Casimir bounds for Fe₁₆ as a polyhedron of 8 quadrilaterals and 4 pentagons

All 16 sites are Fe³⁺ (s = 5/2). H = Σ J Sᵢ·Sⱼ over 26 bonds (model values, cm⁻¹):
J = 20 on 1–2, 5–8, 5–12, 8–11, 11–12, 14–15
J = 10 on the path 2–3–…–11, 1–4, 1–9, 2–10, 3–12, 6–14, 7–15, 11–16, 12–13, 13–14, 13–16, 15–16
Bound E₀, the lowest of its 2.8×10¹² energies, by splitting H into solvable pieces.

Bounds, including those in the coupled state's steps, are rounded outwards (lower ones down, upper ones up). Gaps, the slack and its shares come from the printed numbers.

If H is a sum of pieces, E₀ is at least the sum of their lowest eigenvalues. S(A) sums the spins on the sites A, so S(A)² = Σ s(s+1) + 2Σ Sᵢ·Sⱼ. Two such spins of sizes a and b, coupled to c (written a ⊗ b → c), have S(A)·S(B) = [c(c+1) − a(a+1) − b(b+1)]/2. Images are under the 8 symmetries generated by (1 2)(3 4)(5 12)(6 13)(7 16)(8 11)(9 10) and (1 15 2 14)(3 6 9 16)(4 7 10 13)(5 8 11 12).

Minimizing each bond, E₀ ≥ −6×20×(5/2)×(5/2 + 1) − 20×10×(5/2)×(5/2 + 1) = −2800. That would need S₅·S(4,6,8,12) = −4×8.75 = −35, below its minimum −27.5.

A star is a site with some of its neighbours. A linear program shares the couplings among stars:
  10 S₅·S(4,6,8,12) ≥ −10×(5/2)×(10 + 1) = −275; likewise S₈·S(5,7,9,11), S₁₁·S(8,10,12,16) and S₁₂·S(3,5,11,13)
  10 S₁·S(2,4,9) ≥ −10×(5/2)×(15/2 + 1) = −212.5; likewise S₂·S(1,3,10), S₁₄·S(6,13,15) and S₁₅·S(7,14,16)
  10 S₃·S₄ ≥ −10×(5/2)×(5/2 + 1) = −87.5; likewise S₆·S₇, S₉·S₁₀ and S₁₃·S₁₆
Pairs in several pieces get their full J: 2×10 = 20 on 1–2, 5–8 (and pairs equivalent by symmetry). So E₀ ≥ −4×275 − 4×212.5 − 4×87.5 = −2300. Bicliques such as S(1,3)·S(2,4) gain nothing.

Any state's mean energy bounds E₀ from above. A collinear state with 2, 3, 5, 7, 9, 11, 13, 14 down frustrates 1–4, 2–3, 13–14, 15–16 and gives −6×125 − 16×62.5 + 4×62.5 = −1500. In a coupled state Sᵢ acts as gᵢS(A) (projection theorem), with g = 1 at first. Joining A to B adds the energy K times the product S(A)·S(B), where K = Σ J gᵢgⱼ over the bonds between them:
  Align S(2,9) to 5: g = 1/2.
  Align S(3,5,11) to 15/2: g = 1/3.
  Align S(4,8,12) to 15/2: g = 1/3.
  Align S(7,14,16) to 15/2: g = 1/3.
  S₁ with S(2,9), 5/2 ⊗ 5 → 5/2: product (8.75 − 8.75 − 30)/2 = −15, K = 20×(1/2) + 10×(1/2) = 15, energy −225; g scales by (8.75 − 15)/8.75 = −5/7 and 12/7.
  S(1,2,9) with S₁₀, 5/2 ⊗ 5/2 → 1: product (2 − 8.75 − 8.75)/2 = −7.75, K = 2×10×(6/7) = 120/7, energy −930/7; g scales by 1/2 and 1/2.
  S(1,2,9,10) with S(3,5,11), 1 ⊗ 15/2 → 13/2: product (48.75 − 2 − 63.75)/2 = −8.5, K = 10×(1/3)×(3/7) + 10×(1/3)×(1/2) = 65/21, energy −1105/42; g scales by (2 − 8.5)/48.75 = −2/15 and 17/15.
  S(1,2,3,5,9,10,11) with S(4,8,12), 13/2 ⊗ 15/2 → 1: product (2 − 48.75 − 63.75)/2 = −55.25, K = 10×(1/21)×(1/3) + 3×10×(1/3)×(17/45) + 4×20×(1/3)×(17/45) + 10×(−2/35)×(1/3) = 2612/189, energy < −763.56; g scales by (48.75 − 55.25)/2 = −13/4 and 17/4.
  S(7,14,16) with S₁₅, 15/2 ⊗ 5/2 → 5: product (30 − 63.75 − 8.75)/2 = −21.25, K = 2×10×(1/3) + 20×(1/3) = 40/3, energy −850/3; g scales by (63.75 − 21.25)/30 = 17/12 and −5/12.
  S(1…5,8…12) with S₁₃, 1 ⊗ 5/2 → 5/2: product (8.75 − 2 − 8.75)/2 = −1, K = 10×(17/12) = 85/6, energy −85/6; g scales by (2 − 1)/8.75 = 4/35 and 31/35.
  S₆ with S(7,14,15,16), 5/2 ⊗ 5 → 5/2: product (8.75 − 8.75 − 30)/2 = −15, K = 2×10×(17/36) = 85/9, energy −425/3; g scales by (8.75 − 15)/8.75 = −5/7 and 12/7.
  S(1…5,8…13) with S(6,7,14,15,16), 5/2 ⊗ 5/2 → 0: product (0 − 8.75 − 8.75)/2 = −8.75, K = 10×(−5/7)×(−221/1575) + 10×(17/105)×(17/21) + 10×(−221/1575)×(17/21) + 2×10×(17/21)×(31/35) > 15.517, energy < −135.77.
So E₀ ≤ −225 − 930/7 − 1105/42 − 763.56 − 850/3 − 85/6 − 425/3 − 135.77 < −1722.6, with S = 0.

method | certified E₀ | relative gap to −1955.9
26 bonds | ≥ −2800.0 | 43%
+ 92 stars | ≥ −2300.0 | 18%
+ 9 bicliques | ≥ −2300.0 | 18%
+ mixtures of S(A)², S(B)², S(A)·S(B) on pairs, ≤ 6 connected sites, stars or bicliques (0.3 s) | ≥ −2146.9 | 9.8%
SDP, ⟨O†O⟩ ≥ 0 for O linear in the spins (20 moments, <0.1 s) | ≥ −2427.2 | 24%
SDP, O quadratic (986 moments, 3 s) | ≥ −1986.1 | 1.5%
collinear | ≤ −1500.0 | 23%
coupled | ≤ −1722.6 | 12%
matrix-product state (80 multiplets kept, S = 0, 5 s) | ≤ −1955.9 | 0

Uncertified ⟨Sᵢ·Sⱼ⟩, averaged over images, in the matrix-product state (coupled state in brackets): −7.55 (−7.29) on 1–2, −5.31 (−5.47) on 1–4, −7.47 (−6.74) on 3–4, −4.91 (−2.09) on 3–12, −6.73 (−6.96) on 5–8. The last split's slack, −1955.9 + 2300 = 344.1, divides among its pieces by how far their means in that state (from unrounded correlations) exceed their minima:
piece | mean | minimum | share with images
10 S₅·S(4,6,8,12) | −232.7 | −275 | 49%
10 S₁·S(2,4,9) | −181.6 | −212.5 | 36%
10 S₃·S₄ | −74.7 | −87.5 | 15%